Tangent bounds for a 3D quantum dot with 6 electrons (5 up, 1 down) at coupling 4

In the 3D continuum and in oscillator units, 6 electrons (5 up, 1 down) have H = Σ (pᵢ² + rᵢ²)/2 + Σ 4/rᵢⱼ, with 15 pairs. Bound the lowest energy E.

Final and intermediate bounds are rounded outwards (lower ones down, upper ones up), with their coefficients rounded in the safe direction. Gaps come from the printed bounds.

1. No repulsion. The shells hold 1, 3, 1 up and 1 down, with five quanta in all, so E ≥ 5 + 9 = 14.

2. One tangent. 1/r is convex in r², so 1/r ≥ 3/(2d) − r²/(2d³) for any d > 0, which leaves a solvable oscillator. The sum of rᵢⱼ² is the particle number times the sum of squared distances from the centre of mass, so only the relative modes soften, to a frequency Ω. Here Ω² = 1 − 24/d³ and the constant is 90/d. Filling shells, the relative modes give at least (25/2)Ω. At and near the optimized d:
d = 2.9: Ω = √(1 − 24/2.9³) ≥ 0.1262 and E ≥ 3/2 + (25/2)·0.1262 + 90/2.9 ≥ 34.11
d = 3.2: Ω = √(1 − 24/3.2³) ≥ 0.5172 and E ≥ 3/2 + (25/2)·0.5172 + 90/3.2 = 36.09
d = 4: Ω = √(1 − 24/4³) ≥ 0.7905 and E ≥ 3/2 + (25/2)·0.7905 + 90/4 ≥ 33.88

3. A tangent for each kind of pair. Take d = 3 for the five ↑↓ pairs and 3.3 for the ten ↑↑ pairs.
The ↑ and ↓ clouds oscillate against each other at √(1 − 24/3³) ≥ 0.3333.
Within ↑ there are at least 11 quanta with zero-point motion, at √(1 − 20/3.3³ − 4/3³) ≥ 0.5434.
E ≥ 3/2 + (3/2)·0.3333 + 11·0.5434 + 30/3 + 60/3.3 ≥ 36.15.

4. A determinant. Fill the unit oscillator's orbitals, labelled by Cartesian quanta: (0,0,0) (1,0,0) (0,1,0) (0,0,1) (1,1,0) for spin up; (0,0,0) for spin down. The pair distribution follows from the form factors ⟨a|e^(ik·r)|b⟩, quoted without e^(−x/2), where x = k²/2. Each mode contributes the Laguerre polynomial Lₙ(y) on the diagonal, and the squared modulus (m!/n!)y^(n−m)[Lₘ^(n−m)(y)]² between m < n quanta, with y half the square of that component of k. The squared form factors between different orbitals average to x/3 for (0,0,0)(1,0,0), (0,0,0)(0,1,0), (0,0,0)(0,0,1); x²/15 for (0,0,0)(1,1,0), (1,0,0)(0,1,0), (1,0,0)(0,0,1), (0,1,0)(0,0,1); x/3 − 2x²/15 + x³/35 for (1,0,0)(1,1,0), (0,1,0)(1,1,0); x³/105 for (0,0,1)(1,1,0).
Averaged over directions, the square of the diagonal form factors' sum is 36 − 20x + 11x²/3 − 26x³/105 + x⁴/105.
Exchange removes the sum of all squared moduli, 5 + 19x²/15 + 2x³/105 + x⁴/105 (spin up) and 1 (spin down).
Halving the rest, Σ⟨e^(ik·rᵢⱼ)⟩ = (15 − 10x + 1.2x² − 2x³/15)e^(−x). By Fourier transformation, xʲe^(−x) adds to ⟨rˢ⟩ the Gaussian's value times (−s/2)(1 − s/2)…(j − 1 − s/2).
In Σ⟨1/rᵢⱼ⟩ the powers of x count as 1, 1/2, 3/4, 15/8 times √(2/π), which gives (15 − 5 + 0.9 − 1/4)·√(2/π) ≤ 8.4975.
No particle can lose a quantum, so the centre of mass is in its ground state, and the relative motion has the oscillator energy 5 + 15/2 = 25/2, half of it kinetic.

5. The upper bound. Stretching only the relative coordinates by t gives ⟨H⟩ ≤ 3/2 + 25/(4t²) + 25t²/4 + 33.99/t. At t = 1.5, E ≤ 41.01.

Result: 36.15 ≤ E ≤ 41.01. Relative to the trial energy's rise above step 1, 27.01, the gaps are 18.2% (one tangent) and 18.0% (tangents by spin). The trial state's pairs have an rms distance of 1.5·√(6·(25/2)/15) ≈ 3.35 and a mean 1/r of 0.378, where step 2's tangent at d = 3.2 credits them with 0.298.

The single tangent and the same determinant at other couplings, with gaps relative to the upper bound's rise above 14:
Coupling 0.8: 19.106 ≤ 3/2 + (25/2)·√(1 − 4.8/2.46³) + 18/2.46 ≤ E ≤ 3/2 + (25/4)(1.13² + 1/1.13²) + 6.798/1.13 ≤ 20.392, a gap of 20.1%
Coupling 2.4: 28.132 ≤ 3/2 + (25/2)·√(1 − 14.4/2.85³) + 54/2.85 ≤ E ≤ 3/2 + (25/4)(1.34² + 1/1.34²) + 20.394/1.34 ≤ 31.423, a gap of 18.9%
Coupling 6: 45.07 ≤ 3/2 + (25/2)·√(1 − 36/3.5³) + 135/3.5 ≤ E ≤ 3/2 + (25/4)(1.67² + 1/1.67²) + 50.985/1.67 ≤ 51.71, a gap of 17.6%
Coupling 10: 60.94 ≤ 3/2 + (25/2)·√(1 − 60/4.04³) + 225/4.04 ≤ E ≤ 3/2 + (25/4)(1.94² + 1/1.94²) + 84.975/1.94 ≤ 70.49, a gap of 16.9%
Coupling 20: 94 ≤ 3/2 + (25/2)·√(1 − 120/5³) + 450/5 ≤ E ≤ 3/2 + (25/4)(2.4² + 1/2.4²) + 169.95/2.4 ≤ 109.40, a gap of 16.1%

Second case. 6 electrons (5 up, 1 down) have H = Σ (pᵢ² + rᵢ²)/2 + Σ 1/(2rᵢⱼ), with 15 pairs.

1. No repulsion. As in the last case.

2. One tangent. Here Ω² = 1 − 3/d³ and the constant is 11.25/d. Filling shells, the relative modes give at least (25/2)Ω. At and near the optimized d:
d = 2.1: Ω = √(1 − 3/2.1³) ≥ 0.8222 and E ≥ 3/2 + (25/2)·0.8222 + 11.25/2.1 ≥ 17.134
d = 2.4: Ω = √(1 − 3/2.4³) ≥ 0.8848 and E ≥ 3/2 + (25/2)·0.8848 + 11.25/2.4 ≥ 17.247
d = 3: Ω = √(1 − 3/3³) ≥ 0.9428 and E ≥ 3/2 + (25/2)·0.9428 + 11.25/3 = 17.035

3. A tangent for each kind of pair. Take d = 2.2 for the five ↑↓ pairs and 2.5 for the ten ↑↑ pairs.
The ↑ and ↓ clouds oscillate against each other at √(1 − 3/2.2³) ≥ 0.8475.
Within ↑ there are at least 11 quanta with zero-point motion, at √(1 − 2.5/2.5³ − 0.5/2.2³) ≥ 0.8905.
E ≥ 3/2 + (3/2)·0.8475 + 11·0.8905 + 3.75/2.2 + 7.5/2.5 ≥ 17.271.

4. A determinant. As in the last case.

5. The upper bound. Stretching only the relative coordinates by t gives ⟨H⟩ ≤ 3/2 + 25/(4t²) + 25t²/4 + 4.2488/t. At t = 1.08, E ≤ 18.083.

Result: 17.271 ≤ E ≤ 18.083. Relative to the trial energy's rise above step 1, 4.083, the gaps are 20.5% (one tangent) and 19.9% (tangents by spin). The trial state's pairs have an rms distance of 1.08·√(6·(25/2)/15) ≈ 2.41 and a mean 1/r of 0.525, where step 2's tangent at d = 2.4 credits them with 0.415.

The single tangent and the same determinant at other couplings, with gaps relative to the upper bound's rise above 14:
Coupling 0.1: 14.6663 ≤ 3/2 + (25/2)·√(1 − 0.6/2.27³) + 2.25/2.27 ≤ E ≤ 3/2 + (25/4)(1.017² + 1/1.017²) + 0.84975/1.017 ≤ 14.8427, a gap of 20.9%
Coupling 0.3: 15.9731 ≤ 3/2 + (25/2)·√(1 − 1.8/2.3³) + 6.75/2.3 ≤ E ≤ 3/2 + (25/4)(1.05² + 1/1.05²) + 2.54925/1.05 ≤ 16.4875, a gap of 20.7%
Coupling 0.75: 18.801 ≤ 3/2 + (25/2)·√(1 − 4.5/2.45³) + 16.875/2.45 ≤ E ≤ 3/2 + (25/4)(1.12² + 1/1.12²) + 6.373125/1.12 ≤ 20.013, a gap of 20.2%
Coupling 1.25: 21.781 ≤ 3/2 + (25/2)·√(1 − 7.5/2.6³) + 28.125/2.6 ≤ E ≤ 3/2 + (25/4)(1.2² + 1/1.2²) + 10.621875/1.2 ≤ 23.692, a gap of 19.7%
Coupling 2.5: 28.652 ≤ 3/2 + (25/2)·√(1 − 15/2.9³) + 56.25/2.9 ≤ E ≤ 3/2 + (25/4)(1.35² + 1/1.35²) + 21.24375/1.35 ≤ 32.057, a gap of 18.9%